The spin of six strongly repelling electrons on a seven-site cluster with 10 bonds

The seven sites have one orbital each, and the 10 bonds are 1–2–3–4–5–6, 1–6, 2–6, 3–5, 3–7 and 5–7. The Hamiltonian is H = −t Σ hᵢⱼ + U Σ nᵢ↑nᵢ↓, where hᵢⱼ = Σσ (c†ᵢσ cⱼσ + h.c.) hops along a bond. Here t = 1, so energies are in units of t.

This finite Hubbard model holds six electrons, and E(S) is its lowest energy with total spin S. Which spin does the ground state have at large U, and from which U on can that be proved?

Each U that suffices for the proof is rounded up, as are bounds marked ≤. Ratios come from the printed numbers.

The one-electron levels are −3.0397, −1.6494, 0 (twice), 0.8840, 1.8051 and 2. The fully polarized state fills the lowest six, for an energy of −2.0000 at any U. There is one hole, and the product of the matrix elements −t is negative around the loop through sites 1, 2 and 6, so Nagaoka's sign condition fails. Let T be the hopping, P project on states with no doubly occupied site, and Q = 1 − P. At U = ∞ only PTP is left.

S | multiplets in P | in Q | lowest of T | lowest of PTP
0 | 35 | 455 | −9.3782 | −2.8429
1 | 63 | 525 | −9.3782 | −2.7914
2 | 35 | 105 | −6.8448 | −2.6571
3 | 7 | 0 | −2.0000 | −2.0000

The singlet wins at U = ∞, and since that state feels no repulsion, its energy E* ≈ −2.8429 is an upper bound at every U. For another spin, let γ be the height of PTP above E*, and κ the depth of T below E*, so that Q(H − E*)Q ≥ U − κ. With B = QTP, the Schur complement shows that this spin lies above E* once U > κ + ‖B(PTP − E*)⁻¹B†‖, and more crudely once U > κ + ‖B‖²/γ. For S = 1 the crude value is about 6.5353 + 19.66/0.0515. Keeping all of QHQ gives the exact U at which the spin passes E*. Each value is rounded up and verified (0.2 s in all), and covers every larger U. S = 3 has no states in Q, and stays above E*.

S | κ | γ | ‖B‖² | U that suffices: crude | with the resolvent | with all of QHQ
1 | 6.5353 | 0.0515 | 19.66 | 389 | 366 | 359
2 | 4.0019 | 0.1858 | 13.82 | 78.4 | 72 | 66.9

So the ground state is a singlet for every U ≥ 359. The crude test asks for 1.08 times that, and the resolvent for 1.02 times. The singlet's own energy is lower at finite U, and an upper bound found at one U holds for all smaller U. Using it in place of E* extends the proof a step at a time.

from U | E(0) ≤ | first other spin to reach it | proved down to U
359 | −2.8981 | 1 | 173
173 | −2.9575 | 1 | 111
111 | −3.0213 | 1 | 80
80 | −3.0901 | 1 | 61.5
61.5 | −3.1639 | 1 | 49.3
49.3 | −3.2425 | 1 | 40.6
40.6 | −3.3268 | 1 | 34.1
34.1 | −3.4173 | 1 | 29.1

Together these prove S = 0 for all U ≥ 29.1, where we stop. Uncertified values of E(S) − E*, for the spins that depend on U, are:

U | S = 0 | S = 1 | S = 2
10 | −1.811 | −1.656 | −0.959
20 | −0.963 | −0.847 | −0.421
50 | −0.394 | −0.315 | −0.062
100 | −0.198 | −0.133 | 0.061
200 | −0.099 | −0.041 | 0.124
500 | −0.040 | 0.015 | 0.161
1000 | −0.020 | 0.033 | 0.173

Other electron numbers N < 7 go the same way.

N | E* | other S | κ | γ | ‖B‖² | U with the resolvent | with all of QHQ
2 | −5.0983 (S = 0) | 1 | −0.4092 | 0.4092 | 0.00 | 0 | 0
3 | −5.7418 (S = 1/2) | 3/2 | −1.0527 | 1.0527 | 0.00 | 0 | 0
4 | −5.6647 (S = 0) | 1 | 2.0641 | 0.4716 | 14.09 | 25.2 | 20.2
4 | the same | 2 | −0.9756 | 0.9756 | 0.00 | 0 | 0
5 | −4.5530 (S = 1/2) | 3/2 | 3.1758 | 0.3758 | 14.19 | 30.8 | 26.2
5 | the same | 5/2 | −0.7479 | 0.7479 | 0.00 | 0 | 0